Completing the square for LiHeH₄⁸⁺ as a square umbrella

Nucleus 1 (charge 3) is at (0,0,0); nuclei 2–5 (charge 1) are at height z = −0.4, 0.56 from the z axis, at azimuths 0°, 90°, 180° and 270°; nucleus 6 (charge 2) is at (0,0,0.48). They are held fixed. An electron in ℝ³, at distances r₁, …, r₆ from them, has H = −½Δ − 3/r₁ − 1/r₂ − 1/r₃ − 1/r₄ − 1/r₅ − 2/r₆ in atomic units. We bound its ground energy E from below by an inequality that holds point by point.

Bounds are rounded outwards (lower ones down, upper ones up), and the proved floor on W also leaves a small margin. Gaps, and the percentages of them closed, come from the printed numbers.

For any real vector field F, ‖∇ψ + Fψ‖² ≥ 0 shows that E is at least the infimum of W = V + ½div F − ½|F|², V being H's potential. With unit vectors uᵢ pointing away from the nuclei, div uᵢ = 2/rᵢ. So F = 3u₁ + u₂ + u₃ + u₄ + u₅ + 2u₆ cancels V exactly, but reaches |F| = 9 far away and proves only E ≥ −40.5.

The point group C₄v makes the sites within {2–5} equivalent. The distances are
site | to 1 | to 2 | to 3 | to 4 | to 5 | to 6
1 | 0 | 0.688 | 0.688 | 0.688 | 0.688 | 0.48
2 | 0.688 | 0 | 0.792 | 1.12 | 0.792 | 1.04
6 | 0.48 | 1.04 | 1.04 | 1.04 | 1.04 | 0

Keep those cusps but let F = Σ fᵢuᵢ weaken with tᵢ = rᵢ/(rᵢ + 0.6). Then V + ½div F = Σ [(fᵢ − Zᵢ)/rᵢ + ½uᵢ·∇fᵢ], Zᵢ being the charges. Tuning the coefficients, and then searching among round ones nearby, gives
f₁ = 3 − 4t₁ + t₁² + 4t₁(t₂+t₃+t₄+t₅) + 2t₁t₆,
f₂ = 1 − 2.5t₂ − 4t₂² + t₂t₁ + 2t₂(t₃+t₅) − 2.5t₂t₄ + 1.5t₂t₆,
f₆ = 2 − 1.5t₆ − 6t₆² + 4t₆t₁ − 1.5t₆(t₂+t₃+t₄+t₅),
and the others by symmetry. Far away every t is 1, so Σ fᵢ = 18 + 4×(−1.5) + (−7.5) = 4.5 and W = −10.125. At some nearer points, in floating point, with W from the two rounded columns before it:
point | all tᵢ | all fᵢ | V + ½div F | ½F² | W
centroid | 0.24 0.50 0.50 0.50 0.50 0.53 | 4.25 −0.36 −0.36 −0.36 −0.36 −1.53 | −9.257 | 5.240 | −14.497
midway 1–6 | 0.29 0.59 0.59 0.59 0.59 0.29 | 4.78 −0.91 −0.91 −0.91 −0.91 0.40 | −11.501 | 1.362 | −12.863
midway 1–2 | 0.36 0.36 0.52 0.59 0.52 0.55 | 4.99 0.22 −0.46 −0.47 −0.46 −1.49 | −9.273 | 4.634 | −13.907
midway 2–3 | 0.48 0.40 0.40 0.60 0.60 0.62 | 5.74 0.13 0.13 −0.48 −0.48 −1.85 | −8.539 | 5.801 | −14.340
midway 2–6 | 0.32 0.47 0.56 0.61 0.56 0.47 | 4.94 −0.22 −0.67 −0.75 −0.67 −0.93 | −8.868 | 5.655 | −14.523
At a nucleus W stays finite, but can depend on the direction of approach: −13.41 ± 0.56 at 1, −12.07 ± 2.07 at 2 and −13.93 ± 0.41 at 6. The lowest value that a search finds is −14.659, at the distances 0.50, 1.1, 0.98, 0.99, 1.1, 0.16 from the nuclei. Points prove nothing between them, so interval arithmetic covers space, up to symmetry, with about 100000 boxes, and proves W ≥ −14.67 in all of them and beyond. Hence E ≥ −14.67.

W is concave in the coefficients, so tuning them is a convex problem. The proved floors below come from unrounded coefficients, tuned with a penalty on their size and a margin far away to spare boxes; the last column is the optimum without those, on sample points and uncertified. If ten million boxes give no proof, the penalty is raised, and the table counts only the last try. Gaps are measured from the top of −14.0348 ≤ E ≤ −14.0247, which 16 Sturmian shells give in 1.7 s.
terms in fᵢ | coefficients | E ≥ | gap/(−E) | boxes | time | optimum
tᵢ | 3 | −19.4 | 38% | 2000 | 0.3 s | −19.2
up to tᵢ² | 6 | −15.6 | 11% | 20000 | 0.3 s | −15.5
up to tᵢ⁴ | 12 | −15.3 | 9.1% | 2000000 | 2.8 s | −15.1
up to tᵢ², tᵢtⱼ | 14 | −14.23 | 1.5% | 2000000 | 7.9 s | −14.21
up to tᵢ³, tᵢtⱼ | 17 | −14.16 | 0.96% | 3000000 | 14 s | −14.15
up to tᵢ⁴, tᵢtⱼ, tᵢ²tⱼ, tᵢtⱼ² | 36 | −14.078 | 0.38% | 6000000 | 26 s | −14.047

From the optimum −15.5, two more powers of tᵢ close 27% of the gap, and the products tᵢtⱼ instead close 87%. Leaving out one product and its symmetric partners lowers the optimum −14.21 to −14.61 for t₁t₂ (0.688 apart), −14.51 for t₁t₆ (0.48 apart), −14.39 for t₂t₆ (1.04 apart), −14.29 for t₂t₄ (1.12 apart) and −14.26 for t₂t₃ (0.792 apart).